Two-sided bounds for a Dirac particle in the Gaussian well

In the continuum in two dimensions (ħ = c = 1, unit mass), the radial Dirac equations are G′ + κG/r = (1 + E − V)F and F′ − κF/r = (1 − E + V)G, with V = −0.3e^(−0.005r²). Bound the lowest level above −1 for κ = −1/2, κ = −3/2 and κ = 1/2. Errors are relative to the binding energy 1 − E.

Bounds are rounded outwards (lower ones down, upper ones up). Errors come from the printed numbers.

Eliminating F shows that Q = ∫[(G′ + κG/r)²/(1 + E − V) + (1 − E + V)G²] dr vanishes on an eigenfunction. Its denominator is positive for E > −1, as V ≤ 0. Completing the square with any guess y(r) for −F/G gives Q ≥ ∫(1 + y²)(L − E)G² dr, where L = V + (1 − y² + y′ − 2κy/r)/(1 + y²). So E ≥ inf L. Since Q falls as E rises, any G with Q < 0 at a trial energy under 1 puts a level below it (Talman's minimax). Averages are taken in G². From a simple start, and with coefficients from convex optimization, each step adds the term that does best and can be rounded and proved in interval arithmetic, with near ties going to the shorter formula. A few of the others, picked by rank, are compared with it, using unrounded and uncertified optima. The tables give L at a few radii, the lower bound's error, and the time to round and prove it. Errors are measured from the middle of a validated node count's interval.

Take κ = −1/2.
1. With y = 0.08, L = V + (0.9936 + 0.08/r)/1.0064 ≥ 0.726, tightest at r ≈ 3.0.
2. Adding r/√(100 + r²) removes 88% of the error. That gain would be 95% as large with e^(−0.1r) and 34% with r/(25 + r²). The constant drops out. With y = 0.27r/√(100 + r²), y′ + y/r = 0.27(200 + r²)/(100 + r²)^(3/2) and L ≥ 0.7491, tightest at r ≈ 4.5.
3. Adding r/√(25 + r²) removes 61% of the error. That gain would be 91% as large with r/(25 + r²) and 2.6% with r/(0.25 + r²). With y = 0.37r/√(100 + r²) − 0.057r/√(25 + r²), y′ + y/r = 0.37(200 + r²)/(100 + r²)^(3/2) − 0.057(50 + r²)/(25 + r²)^(3/2) and L ≥ 0.751, tightest at r ≈ 5.5.
4. Adding r/(25 + r²) removes 72% of the error. That gain would be 62% as large with r/(10 + r) and 28% with r/√(0.04 + r²). With y = 0.7r/√(100 + r²) − 0.372r/√(25 + r²) + 0.7645r/(25 + r²), y′ + y/r = 0.7(200 + r²)/(100 + r²)^(3/2) − 0.372(50 + r²)/(25 + r²)^(3/2) + 38.225/(25 + r²)² and L ≥ 0.75189, tightest at r ≈ 2.3 and 6.3.
A node count gives 0.7522299 < E < 0.7522300.
step | L(0.4) | L(1.8) | L(3.7) | L(6.2) | L(10) | error | time
1 | 0.886 | 0.736 | 0.729 | 0.753 | 0.813 | 11% | 10 ms
2 | 0.7539 | 0.7524 | 0.7496 | 0.7515 | 0.7753 | 1.3% | 50 ms
3 | 0.7513 | 0.7519 | 0.7518 | 0.7513 | 0.7648 | 0.50% | 0.1 s
4 | 0.75232 | 0.75193 | 0.75209 | 0.75189 | 0.75798 | 0.14% | 0.2 s
G = √r e^(−0.24r) has ⟨V⟩ ≈ −0.267532 and ⟨0.24²/(1.7609 − V)⟩ ≈ 0.028408, whose sum is below −0.2391, so E ≤ 0.7609 (3.5%). G = √r e^(−0.677√(r² + 144)) has ⟨V⟩ ≈ −0.27289909 and ⟨(0.677r/√(144 + r²))²/(1.752251 − V)⟩ ≈ 0.02514987, whose sum is below −0.247749, so E ≤ 0.752251 (0.0085%). The Schrödinger equation gives about 0.7522432, rest mass included, which only the node count excludes.

Take κ = −3/2.
1. With y = 0.14, L = V + (0.9804 + 0.42/r)/1.0196 ≥ 0.778, tightest at r ≈ 5.4.
2. Adding r/(400 + r²) removes 90% of the error. That gain would be 88% as large with e^(−0.1r). The constant drops out. With y = 10.5r/(400 + r²), y′ + 3y/r = 21(800 + r²)/(400 + r²)² and L ≥ 0.7989, tightest at r ≈ 6.4.
3. Adding r/(100 + r²) removes 72% of the error. That gain would be 94% as large with r/√(100 + r²). With y = 12.7r/(400 + r²) − 0.66r/(100 + r²), y′ + 3y/r = 25.4(800 + r²)/(400 + r²)² − 1.32(200 + r²)/(100 + r²)² and L ≥ 0.80058, tightest at r ≈ 0 and 7.2.
A node count gives 0.80123801 < E < 0.80123802.
step | L(2) | L(3.7) | L(5.9) | L(8.5) | L(10) | error | time
1 | 0.873 | 0.793 | 0.779 | 0.801 | 0.821 | 12% | 10 ms
2 | 0.8037 | 0.8013 | 0.7990 | 0.8013 | 0.8060 | 1.2% | 50 ms
3 | 0.80089 | 0.80113 | 0.80079 | 0.80096 | 0.80265 | 0.33% | 0.1 s
G = r^(3/2) e^(−0.32r) has ⟨V⟩ ≈ −0.241382 and ⟨0.32²/(1.8086 − V)⟩ ≈ 0.049979, whose sum is below −0.1914, so E ≤ 0.8086 (3.7%). G = r^(3/2) e^(−0.811√(r² + 225)) has ⟨V⟩ ≈ −0.246257832 and ⟨(0.811r/√(225 + r²))²/(1.80124 − V)⟩ ≈ 0.047497182, whose sum is below −0.19876, so E ≤ 0.80124 (0.0010%).

Take κ = 1/2.
1. With y = −0.96/r + 0.13, y′ − y/r = 1.92/r² − 0.13/r and L ≥ 0.777, tightest at r ≈ 5.3.
2. Adding r/(400 + r²) removes 94% of the error. That gain would be 96% as large with r e^(−0.05r). With y = −0.9/r − 0.028 + 11.7r/(400 + r²), y′ − y/r = 1.8/r² + 0.028/r − 23.4r²/(400 + r²)² and L ≥ 0.7988, tightest at r ≈ 2.7 and 6.9.
3. Adding r/(100 + r²) removes 71% of the error. That gain would be 99% as large with r e^(−0.5r). With y = −0.952/r + 0.004 + 13.2r/(400 + r²) − 0.979r/(100 + r²), y′ − y/r = 1.904/r² − 0.004/r − 26.4r²/(400 + r²)² + 1.958r²/(100 + r²)² and L ≥ 0.79972, tightest at r ≈ 3.5 and 7.9.
A node count gives 0.8000931 < E < 0.8000932.
step | L(1) | L(3.6) | L(5.8) | L(8.4) | L(10) | error | time
1 | 0.946 | 0.792 | 0.779 | 0.800 | 0.822 | 12% | 70 ms
2 | 0.8188 | 0.7993 | 0.7991 | 0.7996 | 0.8028 | 0.65% | 0.2 s
3 | 0.80370 | 0.79973 | 0.79992 | 0.79977 | 0.80061 | 0.19% | 0.3 s
G = r^(3/2) e^(−0.32r) has ⟨V⟩ ≈ −0.241382 and ⟨(2/r − 0.32)²/(1.8075 − V)⟩ ≈ 0.048865, whose sum is below −0.1925, so E ≤ 0.8075 (3.7%). G = r^(3/2) e^(−1.03√(r² + 400)) has ⟨V⟩ ≈ −0.24615407 and ⟨(2/r − 1.03r/√(400 + r²))²/(1.800109 − V)⟩ ≈ 0.04626296, whose sum is below −0.199891, so E ≤ 0.800109 (0.0079%).

Without the node counts, the best bounds above put E(−3/2) − E(−1/2) between 0.0483 and 0.0494, and E(1/2) − E(−3/2) between −0.0016 and −0.0004, which fixes the sign of this spin–orbit splitting.